Temple and Schur bounds for Ni₃Fe₂ as a 5-site fragment of the square lattice

Sites 1, 3, 5 are Ni²⁺ (s = 1); sites 2, 4 are Fe³⁺ (s = 5/2). H = Σ J Sᵢ·Sⱼ over 5 bonds (model values, cm⁻¹):
J = 40 on 1–2, 1–4, 2–3, 2–5, 4–5
Bound E(S), the lowest energy of total spin S, and find the ground state's spin.

Bounds are rounded outwards (lower ones down, upper ones up), and the squared elements w and the terms of Schur's sum are rounded up. Errors and differences come from the printed numbers.

With S(…) summing spins, H is H₀ = 40 S₂·S₃ + 40 S(1,5)·S(2,3,4) plus V = −40 S₁·S₃ − 40 S₃·S₅. If S(1,5), S(2,3) and S(2,3,4) have spins a, b and c, H₀ has Kambe's levels ε = −20 a(a+1) + 20 b(b+1) − 20 c(c+1) + 20 S(S+1) − 215. Piece by piece,
  −40 S₁·S₃ ≥ −40×1×1 = −40
  −40 S₃·S₅ ≥ −40×1×1 = −40
So V ≥ −40 − 40 = −80.

By Weyl, a sector's nth level is at least its nth ε − 80; ρ is this bound for n = 2. Its first Kambe state has ⟨H⟩ = η ≥ E, where each bond of V adds J × projection factors × the dot product of the groups it joins. V's squared elements w to other states follow from 6j symbols, and only nonzero ones are listed. Temple gives E ≥ η − Σw/(ρ − η) if η < ρ. The Schur complement gives E ≥ L if L < ρ and Σ w/(ε − 80 − L) ≤ η − L.

S = 2, 25 multiplets: (a, b, c) = (2, 3/2, 4) at ε = −540, (2, 5/2, 4) at −440, (2, 3/2, 3) at −380, (1, 3/2, 3) at −300, …
  η = −540 − 40×(1/2)×(−3/20)×(−10) − 40×(−3/20)×(1/2)×(−10) = −600, and ρ = −520.
  To (2, 5/2, 4) at −440: w = (−40 − 40)²×7/24 < 1867
  To (2, 3/2, 3) at −380: w = (−40 − 40)²×27/560 < 308.6
  To (2, 5/2, 3) at −280: w = (−40 − 40)²×1/120 < 53.34
  Temple: E ≥ −600 − 2228.94/80 ≥ −627.9, worse than Weyl's −620.
  Schur: L = −620.7 works, as 1867/100.7 + 308.6/160.7 + 53.34/260.7 ≤ 18.55 + 1.93 + 0.21 = 20.69 ≤ 20.7. Weyl's −620 is better.

S = 1, 19 multiplets: (a, b, c) = (2, 3/2, 3) at ε = −460, (2, 5/2, 3) at −360, (2, 3/2, 2) at −340, (1, 3/2, 2) at −260, …
  η = −460 − 40×(1/2)×(−7/60)×(−8) − 40×(−7/60)×(1/2)×(−8) = −1492/3, between −497.34 and −497.33, and ρ = −440.
  To (2, 5/2, 3) at −360: w = (−40 − 40)²×14/25 = 3584
  To (2, 3/2, 2) at −340: w = (−40 − 40)²×64/1125 < 364.1
  To (2, 5/2, 2) at −240: w = (−40 − 40)²×7/375 < 119.5
  Temple: E ≥ −497.34 − 4067.6/57.33 ≥ −568.3, worse than Weyl's −540.
  Schur: L = −537.7 works, as 3584/97.7 + 364.1/117.7 + 119.5/217.7 ≤ 36.69 + 3.1 + 0.55 = 40.34 ≤ 40.36.

S = 3, 26 multiplets: (a, b, c) = (2, 5/2, 5) at ε = −520, (2, 3/2, 4) at −420, (2, 7/2, 5) at −380, (1, 3/2, 4) at −340, …
  η = −520 − 40×(1/2)×(2/35)×(−12) − 40×(2/35)×(1/2)×(−12) = −3448/7, between −492.58 and −492.57, and ρ = −500.
  To (2, 3/2, 4) at −420: w = (−40 − 40)²×77/225 < 2191
  To (2, 7/2, 5) at −380: w = (−40 − 40)²×6/49 < 783.7
  To (2, 5/2, 4) at −320: w = (−40 − 40)²×22/3675 < 38.32
  To (2, 7/2, 4) at −180: w = (−40 − 40)²×1/441 < 14.52
  Temple fails, as η ≥ ρ.
  Schur: L = −547.8 works, as 2191/47.8 + 783.7/87.8 + 38.32/147.8 + 14.52/287.8 ≤ 45.84 + 8.93 + 0.26 + 0.06 = 55.09 ≤ 55.22.

S = 4, 23 multiplets: (a, b, c) = (2, 7/2, 6) at ε = −460, (2, 5/2, 5) at −360, (1, 5/2, 5) at −280, (2, 3/2, 4) at −260, …
  η = −460 − 40×(1/2)×(1/6)×(−14) − 40×(1/6)×(1/2)×(−14) = −1100/3, between −366.67 and −366.66, and ρ = −440.
  To (2, 5/2, 5) at −360: w = (−40 − 40)²×65/231 < 1801
  To (2, 7/2, 5) at −220: w = (−40 − 40)²×65/1386 < 300.2
  Temple fails, as η ≥ ρ.
  Schur: L = −459.8 works, as 1801/19.8 + 300.2/159.8 ≤ 90.96 + 1.88 = 92.84 ≤ 93.13.

Diagonalization certifies −610.4160 ≤ E(2) ≤ −610.4159. Errors from that upper end, relative to η − E ≈ −600 + 610.4159 = 10.4159, with Schur and Ritz keeping the lowest Kambe states exactly:
  Weyl: ≥ −620 (92%)
  Temple: ≥ −627.9 (168%)
  1 state: ≥ −620.7 (98.7%), ≤ −600 (100%)
  2 states: ≥ −610.66 (2.3%), ≤ −609.69 (7.0%)
  3 states: ≥ −610.64 (2.2%), ≤ −610.09 (3.1%)
  5 states: ≥ −610.479 (0.61%), ≤ −610.27 (1.4%)
  10 states: ≥ −610.4181 (0.021%), ≤ −610.4108 (0.049%)
Second-order perturbation theory, −600 − 1867/100 − 308.6/160 − 53.34/260 ≈ −620.8, is too low by 99.7% of η − E.

For other spins Weyl gives E(0) ≥ −460 from (2, 3/2, 2), E(5) ≥ −340 from (2, 7/2, 6), E(6) ≥ −100 from (2, 7/2, 6), and no less for the rest. So S = 2 is lowest, by between −547.8 + 610.4159 = 62.6159 and −497.33 + 610.416 = 113.086 cm⁻¹.